Moments of a positive wave function for a sextic potential in five dimensions

(a) A particle in five dimensions has H = −∇² + V with V = 4r⁶ + 4r⁴ + r² (ħ²/2m = 1). E₀ is its lowest energy. Enclose E₀ by the method of Handy and Bessis, with no trial state.
(b) E₀ is its lowest energy with angular momentum ℓ = 1. The rest is as in (a).
(c) E₀ is its lowest energy with angular momentum ℓ = 2. The rest is as in (a).

Bounds are rounded outwards (lower ones down, upper ones up). Gaps and percentages come from the rounded numbers as printed.

(a) The ground state has no node, so work among radial states. Here ∇²ψ = ψ″ + 4ψ′/r, with weight r⁴.

The lowest eigenfunction ψ is positive, so μₙ = (r²ⁿ e^(−r⁴/2 − r²/2), ψ) are moments of a positive measure; set μ₀ = 1. Moving H onto the test function gives Eμₙ = (H(r²ⁿ e^(−r⁴/2 − r²/2)), ψ), which fixes each next moment.

Eμ₀ = 5μ₀ + 14μ₁ gives μ₁ = (E − 5)/14. Now μ₁ ≥ 0, that is E ≥ 5.

Eμ₁ = −10μ₀ + 9μ₁ + 22μ₂ gives μ₂ = (E² − 14E + 185)/308. By Cauchy–Schwarz, μ₀μ₂ − μ₁² ≥ 0, that is −E² + 3E + 255 ≥ 0. Its real zeros are near −14.5 and 17.539. It is negative for E ≥ 17.6, so E₀ < 17.6.

Eμ₂ = −28μ₁ + 13μ₂ + 30μ₃ gives μ₃ = (E³ − 27E² + 983E − 5485)/9240. By Cauchy–Schwarz, μ₁μ₃ − μ₂² ≥ 0, that is −E⁴ + 17E³ + 952E² − 9175E − 52925 ≥ 0. Its real zeros are near −27.4, −4.15, 13.163 and 35.4. It is negative on [5, 13.1], so E₀ > 13.1.

So 13.1 ≤ E₀ ≤ 17.6, a gap of 30% of the zero-point energy. Numerically (uncertified) E₀ ≈ 14.92. On the same scale the lower bounds 5.0 and 13.1 miss it by 66% and 12%, and the upper by 18%.

(b) Writing ψ = rYf(r), with Y a spherical harmonic, makes f a radial function in 7 dimensions, with ∇²f = f″ + 6f′/r and weight r⁶.

The lowest eigenfunction f is positive, so μₙ = (r²ⁿ e^(−r⁴/2 − r²/2), f) are moments of a positive measure; set μ₀ = 1. Moving H onto the test function gives Eμₙ = (H(r²ⁿ e^(−r⁴/2 − r²/2)), f), which fixes each next moment.

Eμ₀ = 7μ₀ + 18μ₁ gives μ₁ = (E − 7)/18. Now μ₁ ≥ 0, that is E ≥ 7.

Eμ₁ = −14μ₀ + 11μ₁ + 26μ₂ gives μ₂ = (E² − 18E + 329)/468. By Cauchy–Schwarz, μ₀μ₂ − μ₁² ≥ 0, that is −E² + 5E + 581 ≥ 0. Its real zeros are near −21.7 and 26.733. It is negative for E ≥ 26.8, so E₀ < 26.8.

Eμ₂ = −36μ₁ + 15μ₂ + 34μ₃ gives μ₃ = (E³ − 33E² + 1535E − 11487)/15912. By Cauchy–Schwarz, μ₁μ₃ − μ₂² ≥ 0, that is −E⁴ + 23E³ + 1566E² − 21917E − 198695 ≥ 0. Its real zeros are near −35.0, −6.45, 19.630 and 44.8. It is negative on [7, 19.6], so E₀ > 19.6.

So 19.6 ≤ E₀ ≤ 26.8, a gap of 31% of the height above the bottom of the well. Numerically (uncertified) E₀ ≈ 23.02. On the same scale the lower bounds 7.0 and 19.6 miss it by 70% and 15%, and the upper by 16%.

(c) Writing ψ = r²Yf(r), with Y a spherical harmonic, makes f a radial function in 9 dimensions, with ∇²f = f″ + 8f′/r and weight r⁸.

Eμ₀ = 9μ₀ + 22μ₁ gives μ₁ = (E − 9)/22. Now μ₁ ≥ 0, that is E ≥ 9.

Eμ₁ = −18μ₀ + 13μ₁ + 30μ₂ gives μ₂ = (E² − 22E + 513)/660. By Cauchy–Schwarz, μ₀μ₂ − μ₁² ≥ 0, that is −E² + 7E + 1107 ≥ 0. Its real zeros are near −30.0 and 36.955. It is negative for E ≥ 37, so E₀ < 37.

Eμ₂ = −44μ₁ + 17μ₂ + 38μ₃ gives μ₃ = (E³ − 39E² + 2207E − 20601)/25080. By Cauchy–Schwarz, μ₁μ₃ − μ₂² ≥ 0, that is −E⁴ + 29E³ + 2420E² − 44523E − 554769 ≥ 0. Its real zeros are near −43.5, −8.82, 26.339 and 55.0. It is negative on [9, 26.3], so E₀ > 26.3.

So 26.3 ≤ E₀ ≤ 37.0, a gap of 33% of the height above the bottom of the well. Numerically (uncertified) E₀ ≈ 32.05. On the same scale the lower bounds 9.0 and 26.3 miss it by 72% and 18%, and the upper by 15%.